Casimir inequalities for the spin-(2, ½, 2) Heisenberg double comb

Each cell n ∈ ℤ has spins aₙ, bₙ and cₙ of lengths 2, ½ and 2 (ħ = 1), and

H = Σₙ [2 bₙ·bₙ₊₁ + aₙ·bₙ + bₙ·cₙ].

Bound the ground-state energy per cell, e, in exact rationals by adding angular momenta.

Bounds are rounded outwards (lower ones down, upper ones up), but a fraction's decimal after ≈ is rounded to the nearest. The gap and percentages come from the printed bounds, and the one after “at most” is rounded up.

Averaged over n, let x = ⟨bₙ·bₙ₊₁⟩ and y = ⟨aₙ·bₙ + bₙ·cₙ⟩/2, so that e = 2x + 2y. A block here is two groups of spins, with one coupling inside each and one between them. The pairs in a group of total length A add up to [A(A + 1) − Σs(s + 1)]/2, and groups of lengths A ≥ B have a scalar product in [−B(A + 1), AB]. A block's lowest level, averaged over its images under the lattice's symmetries, is a linear inequality on the means, and a linear program combines these.

Single bonds give x ≥ −3/4 and y ≥ −3/2, so e ≥ −3/2 − 3 = −9/2 = −4.5.

Blocks of three spins:
- b₁·(c₁ + b₂) ≥ −½×(5/2 + 1), so x + y ≥ −7/4 (the last optimum had −9/4).
Then e = 2(x + y) ≥ −7/2 = −3.5. An optimal point is x = −1/2, y = −5/4.

Blocks of four spins:
- b₁·(a₁ + c₁ + b₂) ≥ −½×(9/2 + 1), so x + 2y ≥ −11/4 (was −3).
- b₂·(b₁ + a₂ + b₃) ≥ −½×(3 + 1), so 2x + y ≥ −2 (was −9/4).
Then e = (2/3)(x + 2y) + (2/3)(2x + y) ≥ −11/6 − 4/3 = −19/6 ≈ −3.1667. An optimal point is x = −5/12, y = −7/6.

Blocks of five spins:
- b₂·(b₁ + a₂ + c₂ + b₃) ≥ −½×(5 + 1), so x + y ≥ −3/2 (was −19/12).
Then e = 2(x + y) ≥ −3. An optimal point is x = −1/2, y = −1. Such blocks of six gain nothing in x and y alone.

All two-group blocks of up to six among seven consecutive spins (ordered a₁, b₁, c₁, a₂, …), with 10 unknowns, stay at −3.

From above, take products of blocks in which two groups at full length are coupled to their least total spin. The projection theorem gives the moments, and a bond between blocks has their product. Periods of 1, 2 and 3 cells were searched.
- Single spins, repeated every two cells: point a₁, c₁, b₂ up and b₁, a₂, c₂ down. Then x = −1/4 and y = −1, so e ≤ −5/2 = −2.5.
- Pairs: nothing lower was found.
- Up to five spins, repeated every two cells: couple a₁ + c₁ (spin 4) with b₁ to total spin 7/2, pointing up, so that, for example, ⟨a₁·b₁⟩ = −5/4, ⟨aᶻ₁⟩ = 35/18 and ⟨bᶻ₁⟩ = −7/18; likewise a₂ + c₂ with b₂, pointing down. Then x = −49/324 and y = −5/4, so e ≤ −227/81 ≈ −2.8025.

Numerically, locally translation-invariant density matrices on 7 spins certify e ≥ −3.00001 (2 s for the best cluster tried), and a matrix-product state of bond dimension 32 certifies e ≤ −2.951 (3 s). The gap between the rational bounds −3 and −227/81 is 0.198, about 6.7% of |e| ≈ 2.951. By the numerical bounds, the rational lower bound's own error is at most 25% of that gap.

The matrix-product state has x = −0.276 and y = −1.199 (uncertified).

With coupling J on the y bonds, e = 2x + 2Jy. Other blocks then matter too:
- b₂·(b₁ + b₃) ≥ −½×(1 + 1), so x ≥ −1/2.
- b₁·(a₁ + c₁) ≥ −½×(4 + 1), so y ≥ −5/4.

J | optimal x, y | e ≥
0 to 1 | −1/2, −1 | −1 − 2J
1 to 8 | −1/4, −5/4 | −1/2 − (5/2)J